From D towards DQG, one inequality at a time: PCl₂, (5e, 5o)

The model geometry is C2v, with these bond lengths in Å: each P–Cl 2.05. Angle: Cl1–P–Cl2 102°. H is the Coulomb Hamiltonian of 5 electrons in the 5 natural orbitals of a ²B₁ CASSCF/def2-SVP solution, with 22 inner orbitals (10 a₁, 2 a₂, 3 b₁, 7 b₂) kept full. This finite model is defined by its integrals in double precision, and its lower bounds say nothing about the continuum.

Orbitals (C2v labels; main atomic weights; outer means beyond the valence shells):
1 (b₂): σ(P–Cl); Cl 3p 71%, P 3p 27%
2 (a₁): on P; P 3s 63%, P 3p 29%
3 (b₁): P 3pπ
4 (b₂): σ*(P–Cl); P 3p 61%, Cl 3p 20%, non-valence 15%
5 (a₁): partly outer

The determinant Φ with occupations |22100⟩ and unpaired spins up lies at −1259.3540 hartree. E is H's lowest doublet eigenvalue, in millihartree (mEh) from there, and −E will be called the correlation energy. Starting from the D lower bound, how much does each short violated inequality of type Q or G buy?

Energy bounds are rounded outwards (lower ones down, upper ones up). The gaps and percentages that follow come from the printed numbers.

⟨H⟩ is linear in the one- and two-electron density matrices (the moments), so its minimum under conditions that every state obeys is a lower bound, here certified in interval arithmetic. The minimizing moments are called the optimum. With annihilators a, occupations n = a†a and their total N, ⟨B†B⟩ ≥ 0 for any linear combination B of monomials aa (D), a†a† (Q) or a†a (G). With S_z = S = 1/2, the sum rules are ⟨X(N↑ − 3)⟩ = ⟨X(N↓ − 2)⟩ = ⟨XS₊⟩ = 0 for X = 1 or a†a.

Full CI (19 ²B₁ functions) gives a state Ψ with the leading weights |22100⟩ 0.9706, |21101⟩ 0.0113, |20120⟩ 0.0107, |20102⟩ 0.0046, |11111⟩ 0.0013, |02120⟩ 0.0012 and occupations 1.996, 1.957, 1.000, 0.025, 0.022. Ψ proves E ≤ −26.314 and is numerically exact, so a lower bound's gap to that is its own slack. D gives E ≥ −771.2, a gap of 2831% of the correlation energy, and DQG gives E ≥ −27.038 (2.8%, in 0.05 s). Each step below finds a few monomials that expose a violation in the last optimum, imposes the condition on all their combinations (a small block of its matrix), and minimizes again. Progress is given as a share of the way from D to DQG. Moments are uncertified, and those of the D optimum include the occupations 2.443, 2.379, 0.000, 0.057, 0.121.

Step 1. The optimum violates G on orbitals 1 [σ(P–Cl)] and 2 [on P]. For B = a†₁↑a₂↓, B†B = (1−n₁↑)n₂↓ = n₂↓ − n₁↑n₂↓ has the mean 0.001 in Ψ, but −1.837 in that optimum. Then E ≥ −396.5, up by 374.7, and 50% of the way.

Step 2. The optimum violates G on orbitals 1 [σ(P–Cl)] and 2 [on P]. For B = a†₂↑a₁↑, B†B = n₁↑(1−n₂↑) = n₁↑ − n₁↑n₂↑ has the mean 0.018 in Ψ, but −1.117 in that optimum. Then E ≥ −271.2, up by 125.3, and 67% of the way.

Step 3. The optimum violates G on orbitals 1 [σ(P–Cl)] and 2 [on P]. For B = a†₂↑a₁↓, B†B = n₁↓(1−n₂↑) = n₁↓ − n₁↓n₂↑ has the mean 0.017 in Ψ, but −0.782 in that optimum. Then E ≥ −231.7, up by 39.5, and 72% of the way.

Step 4. The optimum violates G on orbitals 1 [σ(P–Cl)] and 2 [on P]. Take B₁ = a†₂↑a₁↓ and B₂ = a†₁↑a₂↓.
rounded mean of | Ψ | after step 3
B₁†B₁ = n₁↓(1−n₂↑) = n₁↓ − n₁↓n₂↑ | 0.017 | 0.000
B₂†B₂ = (1−n₁↑)n₂↓ = n₂↓ − n₁↑n₂↓ | 0.001 | 0.000
B₁†B₂ = a†₁↓a₂↑a†₁↑a₂↓ = −a†₁↑a†₁↓a₂↓a₂↑ | −0.004 | 0.785
In the last column B₁ has a mean square of about zero, which by Cauchy–Schwarz leaves no room for such a cross term. For B = B₁ − B₂, ⟨B†B⟩ = 0.000 + 0.000 − 2×0.785 = −1.570, against 0.026 in Ψ. Then E ≥ −226.9, up by 4.8, and 73% of the way.

Step 5. The optimum violates G on orbitals 2 [on P] and 3 [P 3pπ]. Take B₁ = a†₂↓a₃↓ and B₂ = a†₃↑a₂↑.
rounded mean of | Ψ | after step 4
B₁†B₁ = (1−n₂↓)n₃↓ = n₃↓ − n₂↓n₃↓ | 0.008 | 0.066
B₂†B₂ = n₂↑(1−n₃↑) = n₂↑ − n₂↑n₃↑ | 0.008 | 0.017
B₁†B₂ = a†₃↓a₂↓a†₃↑a₂↑ = a†₃↑a†₃↓a₂↓a₂↑ | 0.000 | −0.505
In the last column the cross term's size exceeds the Cauchy–Schwarz limit √(0.066×0.017) = 0.033. For B = B₁ + B₂, ⟨B†B⟩ = 0.066 + 0.017 − 2×0.505 = −0.927, against 0.016 in Ψ. Then E ≥ −204.2, up by 22.7, and 76% of the way.

Step 6. The optimum violates Q on orbital 1 [σ(P–Cl)]. For B = a†₁↑a†₁↓, B†B = (1−n₁↑)(1−n₁↓) = 1 − n₁↑ − n₁↓ + n₁↑n₁↓ has the mean 0.001 in Ψ, but −0.253 in that optimum. Then E ≥ −191.8, up by 12.4, and 78% of the way.

Step 7. The optimum violates Q on orbitals 1 [σ(P–Cl)] and 4 [σ*(P–Cl)]. Take B₁ = a†₁↑a†₁↓ and B₂ = a†₁↓a†₄↑.
rounded mean of | Ψ | after step 6
B₁†B₁ = (1−n₁↑)(1−n₁↓) = 1 − n₁↑ − n₁↓ + n₁↑n₁↓ | 0.001 | 0.000
B₂†B₂ = (1−n₁↓)(1−n₄↑) = 1 − n₁↓ − n₄↑ + n₁↓n₄↑ | 0.001 | −0.014
B₁†B₂ = (1 − n₁↓)a†₄↑a₁↑ | 0.000 | 0.367
The last column's −0.014 for B₂ is already impossible, and the cross term makes it worse. For B = B₁ − B₂, ⟨B†B⟩ = 0.000 − 0.014 − 2×0.367 = −0.748, against 0.002 in Ψ. Then E ≥ −160.4, up by 31.4, and 82% of the way.

Step 8. The optimum violates G on orbitals 1 [σ(P–Cl)], 2 [on P] and 5 [partly outer]. Take B₁ = a†₁↑a₅↑ and B₂ = a†₁↑a₂↑.
rounded mean of | Ψ | after step 7
B₁†B₁ = (1−n₁↑)n₅↑ = n₅↑ − n₁↑n₅↑ | 0.000 | −0.079
B₂†B₂ = (1−n₁↑)n₂↑ = n₂↑ − n₁↑n₂↑ | 0.002 | −0.122
B₁†B₂ = (1 − n₁↑)a†₅↑a₂↑ | 0.000 | 0.323
The last column's −0.122 for B₂ is already impossible, and the cross term makes it worse. For B = B₁ − B₂, ⟨B†B⟩ = −0.079 − 0.122 − 2×0.323 = −0.847, against 0.002 in Ψ. Then E ≥ −134.1, up by 26.3, and 86% of the way.

Step 9. The optimum violates G on orbitals 1 [σ(P–Cl)], 2 [on P] and 4 [σ*(P–Cl)]. Take B₁ = a†₂↑a₄↑ and B₂ = a†₁↓a₂↓.
rounded mean of | Ψ | after step 8
B₁†B₁ = (1−n₂↑)n₄↑ = n₄↑ − n₂↑n₄↑ | 0.011 | 0.063
B₂†B₂ = (1−n₁↓)n₂↓ = n₂↓ − n₁↓n₂↓ | 0.002 | 0.003
B₁†B₂ = a†₄↑a₂↑a†₁↓a₂↓ = −a†₁↓a†₄↑a₂↓a₂↑ | 0.001 | 0.267
In the last column the cross term's size exceeds the Cauchy–Schwarz limit √(0.063×0.003) = 0.014. For B = B₁ − B₂, ⟨B†B⟩ = 0.063 + 0.003 − 2×0.267 = −0.468, against 0.011 in Ψ. Then E ≥ −131.4, up by 2.7, and 86% of the way.

Step 10. The optimum violates Q on orbitals 1 [σ(P–Cl)] and 4 [σ*(P–Cl)]. Take B₁ = a†₁↑a†₄↓ and B₂ = a†₁↑a†₁↓.
rounded mean of | Ψ | after step 9
B₁†B₁ = (1−n₁↑)(1−n₄↓) = 1 − n₁↑ − n₄↓ + n₁↑n₄↓ | 0.001 | 0.013
B₂†B₂ = (1−n₁↑)(1−n₁↓) = 1 − n₁↑ − n₁↓ + n₁↑n₁↓ | 0.001 | 0.000
B₁†B₂ = −(1 − n₁↑)a†₁↓a₄↓ | 0.000 | −0.232
In the last column B₂ has a mean square of about zero, which by Cauchy–Schwarz leaves no room for such a cross term. For B = B₁ + B₂, ⟨B†B⟩ = 0.013 + 0.000 − 2×0.232 = −0.451, against 0.002 in Ψ. Then E ≥ −115.7, up by 15.7, and 88% of the way.

Some later steps, taken in the same way:
step | type | the block's lowest eigenvalue | E ≥ | of the way | gap over −E
15 | Q | −0.095 | −75.3 | 94% | 186%
20 | G | −0.064 | −61.7 | 95% | 134%
30 | Q | −0.021 | −52.8 | 97% | 101%
40 | G | −0.0090 | −46.3 | 97% | 76%

At step 10, withdrawing the block of step 1, 2, 3, 4, 5, 6, 7, 8, 9 or 10 would cost under 0.1, 31.8, under 0.1, 3.6, 74.9, under 0.1, 35.8, 19.8, 1.7 or 15.7 mEh. After step 40, the whole matrices still have an eigenvalue of −0.036 in Q and −0.068 in G.